Two electrons in a prolate quantum dot

Two electrons in a trap with frequencies 2, 2 and 1 have the relative Hamiltonian H = p² + ¼[4(x² + y²) + z²] + λ/r on ℝ³, in oscillator units, with λ = 6. E₁ ≤ E₂ ≤ … are its triplet levels that are odd in z, with angular momentum 0 about that axis.

Bounds, including ρ, are rounded outwards (lower ones down, upper ones up). Gaps come from the printed numbers.

At λ = 0, the levels (i + ½) + 2(j + 1), with i odd and j = 0, 2, …, begin with 3.5 at (1, 0), 5.5 at (3, 0), 7.5 at (1, 2), 7.5 at (5, 0), 9.5 at (3, 2), 9.5 at (7, 0) and 11.5 at (1, 4). The tangent 6/r ≥ 9/2.57 − 3r²/2.57³ takes 0.7069 off each squared trap frequency, leaving modes 0.5414 and 1.8147. So E₁ ≥ 6.128 from 3.5019 + 1.5 × 0.5414 + 1 × 1.8147 and E₂ ≥ 7.211 from 3.5019 + 3.5 × 0.5414 + 1 × 1.8147.

Trial functions are rᵏ Y(l, m = 0) exp(−0.35r²), with θ the angle from the z axis and |l| ≤ k ≤ D. H sends rᵏ to [l(l + 1) − k(k + 1)]rᵏ⁻² + λrᵏ⁻¹ + (1.4k + 2.1)rᵏ + (0.51 − 0.75 cos²θ)rᵏ⁺², and between l = 1, 3 and 5, cos²θ has diagonal 3/5, 23/45, 59/117 and couplings √(12/175) and √(400/6237).

Levels rise with λ, and if Eₙ₊₁ ≥ ρ, a state with mean η < ρ and variance σ² proves Eₙ ≥ η − σ²/(ρ − η). So start from E₇ ≥ 11.5, and raise λ while the Ritz value of E₆ (D = 28) stays under that.
λ | Ritz values just below η | η − σ²/(ρ − η) | from here on
4.7 | 7.63, 9.33, 9.68, 11.11 | 11.4414 − (2.0×10⁻⁹)/(11.5 − 11.4414) | E₆ ≥ 11.441
5.5 | 6.30, 7.96, 9.63, 10.01 | 11.3787 − (9.5×10⁻¹⁰)/(11.441 − 11.3787) | E₅ ≥ 11.378
6 | 6.52, 8.17, 9.82 | 10.2181 − (4.2×10⁻¹¹)/(11.378 − 10.2181) | E₄ ≥ 10.218

At λ = 6, take ρ = 10.218. On the lowest three Ritz vectors, each negative eigenvalue μ of H − ρ against (H − ρ)² gives one of Lehmann's lower bounds ρ + 1/μ, from E₃ down. E₁'s gap is relative to its Coulomb shift 3.02.
D | functions | E₃ | E₂ | E₁ | σ² for E₁ | gap | time
4 | 6 | [7.64, 10.59] | [6.41, 8.80] | ≤ 6.620 | 0.42 | – | 7 ms
6 | 12 | [8.06, 10.08] | [6.50, 8.31] | [5.33, 6.54] | 0.084 | 40% | 8 ms
8 | 20 | [8.79, 9.90] | [8.03, 8.19] | [6.5177, 6.5214] | 0.011 | 0.12% | 10 ms
12 | 42 | [9.757, 9.818] | [8.1659, 8.1674] | [6.520258, 6.520280] | 7.6×10⁻⁵ | 0.00073% | 20 ms
16 | 72 | [9.81427, 9.81511] | [8.1671390, 8.1671487] | [6.520274960, 6.520275043] | 3.0×10⁻⁷ | 2.7×10⁻⁶% | 40 ms
For E₁ alone, ρ = 7.211 would have served too. E₁'s trial state has weights 0.7795, 0.1970, 0.0217, 0.0017, 0.0001 in l = 1, 3, 5, 7, 9, and under 0.0001 in each other l.